Rotating before bounding: the Majorana–Hubbard model on a graph of six sites and seven bonds

The γᵢ are Hermitian, with γᵢγⱼ + γⱼγᵢ = 2δᵢⱼ, and act on 8 states, of both fermion parities. A string is a Hermitian product such as iγ₁γ₂, and squares to 1. Enclose the lowest eigenvalue E₀ of
  (a) H = −iγ₁γ₂ − iγ₁γ₃ − iγ₂γ₃ − iγ₂γ₄ − iγ₃γ₅ − iγ₄γ₅ − iγ₄γ₆ + γ₂γ₃γ₄γ₅
  (b) H = −2iγ₁γ₂ − 2iγ₁γ₃ + 3iγ₂γ₃ + 3iγ₂γ₄ − iγ₃γ₅ + 3iγ₄γ₅ − 2iγ₄γ₆ + γ₂γ₃γ₄γ₅

Bounds, including intermediate ones, are rounded outwards (lower ones down, upper ones up). Percentages come from the rounded numbers as printed.

(a) A sum Σ aP of mutually anticommuting strings squares to Σ a², so it is at least −√(Σ a²). Splitting the terms into such groups,
  −iγ₁γ₂ − iγ₁γ₃ + γ₂γ₃γ₄γ₅ ≥ −√(1 + 1 + 1) = −√3
  −iγ₂γ₃ − iγ₃γ₅ ≥ −√(1 + 1) = −√2
  −iγ₂γ₄ − iγ₄γ₅ − iγ₄γ₆ ≥ −√(1 + 1 + 1) = −√3
and E₀ ≥ −√2 − 2√3 ≥ −4.8784.

A unitary U = exp(iθG/2) keeps the spectrum but changes this bound, so G and θ can be chosen to improve it. A string P that anticommutes with G becomes U†PU = cP + i·sPG, where c = cos θ and s = sin θ. G = iγ₃γ₄ with c = 0.6, s = 0.8 sends
  −iγ₁γ₃ → −(3i/5)γ₁γ₃ + (4i/5)γ₁γ₄, −iγ₂γ₃ → −(3i/5)γ₂γ₃ + (4i/5)γ₂γ₄, −iγ₂γ₄ → −(3i/5)γ₂γ₄ − (4i/5)γ₂γ₃, −iγ₃γ₅ → −(3i/5)γ₃γ₅ + (4i/5)γ₄γ₅, −iγ₄γ₅ → −(3i/5)γ₄γ₅ − (4i/5)γ₃γ₅, −iγ₄γ₆ → −(3i/5)γ₄γ₆ − (4i/5)γ₃γ₆
and gives H′ = −iγ₁γ₂ − (3i/5)γ₁γ₃ + (4i/5)γ₁γ₄ − (7i/5)γ₂γ₃ + (i/5)γ₂γ₄ − (7i/5)γ₃γ₅ + (i/5)γ₄γ₅ − (3i/5)γ₄γ₆ − (4i/5)γ₃γ₆ + γ₂γ₃γ₄γ₅.

Grouping again,
  −iγ₁γ₂ + (4i/5)γ₁γ₄ + γ₂γ₃γ₄γ₅ ≥ −1.625
  −(3i/5)γ₁γ₃ − (7i/5)γ₂γ₃ − (7i/5)γ₃γ₅ − (4i/5)γ₃γ₆ ≥ −2.219
  (i/5)γ₂γ₄ + (i/5)γ₄γ₅ − (3i/5)γ₄γ₆ ≥ −0.664
so E₀ ≥ −4.508.

For an upper bound, use the original H and start from the state with iγ₁γ₂ = iγ₃γ₅ = iγ₄γ₆ = 1. Apply U in turn for
  G = iγ₃γ₄, c₁ = 15/17, s₁ = 8/17
  G = iγ₁γ₃, c₂ = 4/5, s₂ = −3/5
  G = iγ₂γ₃, c₃ = 15/17, s₃ = 8/17
  G = iγ₅γ₆, c₄ = 24/25, s₄ = −7/25
Only products of the fixed strings have nonzero means in the starting state, so ⟨iγ₁γ₂⟩ = c₂c₃ = 12/17, ⟨iγ₁γ₃⟩ = c₂s₃ = 32/85, ⟨iγ₂γ₃⟩ = −s₂ = 3/5, ⟨iγ₂γ₄⟩ = 0, ⟨iγ₃γ₅⟩ = c₁c₂c₃c₄ + s₁c₂c₃s₄ = 3648/7225, ⟨iγ₄γ₅⟩ = s₁c₄ − c₁s₄ = 297/425, ⟨iγ₄γ₆⟩ = c₁c₄ + s₁s₄ = 304/425, ⟨γ₂γ₃γ₄γ₅⟩ = s₁s₂c₄ − c₁s₂s₄ = −891/2125. This gives ⟨H⟩ = −12/17 − 32/85 − 3/5 − 3648/7225 − 297/425 − 304/425 − 891/2125 ≤ −4.0206.

Hence −4.508 ≤ E₀ ≤ −4.0206, a gap of 12% of the trial energy's depth below the spectrum's mean (at 0). Numerically (uncertified) E₀ ≈ −4.0639, so the lower bound has 91% of the slack.

(b) Grouping the terms,
  −2iγ₁γ₂ − 2iγ₁γ₃ + 3iγ₂γ₃ ≥ −√(4 + 4 + 9) = −√17
  3iγ₂γ₄ + 3iγ₄γ₅ − 2iγ₄γ₆ ≥ −√(9 + 9 + 4) = −√22
  −iγ₃γ₅ + γ₂γ₃γ₄γ₅ ≥ −2 (term by term)
and E₀ ≥ −2 − √17 − √22 ≥ −10.8136.

G = iγ₂γ₅ with c = 0.96, s = 0.28 sends
  −2iγ₁γ₂ → −(48i/25)γ₁γ₂ + (14i/25)γ₁γ₅, 3iγ₂γ₃ → (72i/25)γ₂γ₃ + (21i/25)γ₃γ₅, 3iγ₂γ₄ → (72i/25)γ₂γ₄ + (21i/25)γ₄γ₅, −iγ₃γ₅ → −(24i/25)γ₃γ₅ + (7i/25)γ₂γ₃, 3iγ₄γ₅ → (72i/25)γ₄γ₅ − (21i/25)γ₂γ₄
and gives H′ = −(48i/25)γ₁γ₂ + (14i/25)γ₁γ₅ − 2iγ₁γ₃ + (79i/25)γ₂γ₃ − (3i/25)γ₃γ₅ + (51i/25)γ₂γ₄ + (93i/25)γ₄γ₅ − 2iγ₄γ₆ + γ₂γ₃γ₄γ₅.
G = iγ₁γ₃ with c = 0.6, s = 0.8 sends
  −(48i/25)γ₁γ₂ → −(144i/125)γ₁γ₂ − (192i/125)γ₂γ₃, (14i/25)γ₁γ₅ → (42i/125)γ₁γ₅ − (56i/125)γ₃γ₅, (79i/25)γ₂γ₃ → (237i/125)γ₂γ₃ − (316i/125)γ₁γ₂, −(3i/25)γ₃γ₅ → −(9i/125)γ₃γ₅ − (12i/125)γ₁γ₅, γ₂γ₃γ₄γ₅ → 0.6γ₂γ₃γ₄γ₅ − 0.8γ₁γ₂γ₄γ₅
and gives H″ = −(92i/25)γ₁γ₂ + (9i/25)γ₂γ₃ + (6i/25)γ₁γ₅ − (13i/25)γ₃γ₅ − 2iγ₁γ₃ + (51i/25)γ₂γ₄ + (93i/25)γ₄γ₅ − 2iγ₄γ₆ + 0.6γ₂γ₃γ₄γ₅ − 0.8γ₁γ₂γ₄γ₅.

Grouping again,
  −(92i/25)γ₁γ₂ − 2iγ₁γ₃ + (6i/25)γ₁γ₅ + 0.6γ₂γ₃γ₄γ₅ ≥ −4.238
  (9i/25)γ₂γ₃ − (13i/25)γ₃γ₅ − 0.8γ₁γ₂γ₄γ₅ ≥ −1.02
  (51i/25)γ₂γ₄ + (93i/25)γ₄γ₅ − 2iγ₄γ₆ ≥ −4.691
so E₀ ≥ −9.949.

For an upper bound, use the original H and start from the uniform mixture with iγ₂γ₃ = iγ₄γ₅ = −1. Apply U in turn for
  G = iγ₃γ₄, c₁ = 4/5, s₁ = 3/5
  G = γ₁γ₂γ₄γ₅, c₂ = 15/17, s₂ = 8/17
  G = iγ₅γ₆, c₃ = 12/13, s₃ = −5/13
  G = γ₁γ₃γ₄γ₅, c₄ = 24/25, s₄ = −7/25
Then ⟨iγ₁γ₂⟩ = −c₂c₃s₄ = 252/1105, ⟨iγ₁γ₃⟩ = s₂ = 8/17, ⟨iγ₂γ₃⟩ = −c₁c₂c₄ = −288/425, ⟨iγ₂γ₄⟩ = −s₁c₄ = −72/125, ⟨iγ₃γ₅⟩ = s₁c₂c₃ = 108/221, ⟨iγ₄γ₅⟩ = −c₁c₃ = −48/65, ⟨iγ₄γ₆⟩ = −c₁s₃c₄ = 96/325, ⟨γ₂γ₃γ₄γ₅⟩ = −c₂c₃c₄ = −864/1105. This gives ⟨H⟩ = −2·(252/1105) − 2·(8/17) + 3·(−288/425) + 3·(−72/125) − 108/221 + 3·(−48/65) − 2·(96/325) − 864/1105 ≤ −9.2349.

Hence −9.949 ≤ E₀ ≤ −9.2349, a gap of 7.7% of the trial energy's depth below the spectrum's mean (at 0). Numerically E₀ ≈ −9.6703, so the upper bound has 61% of the slack.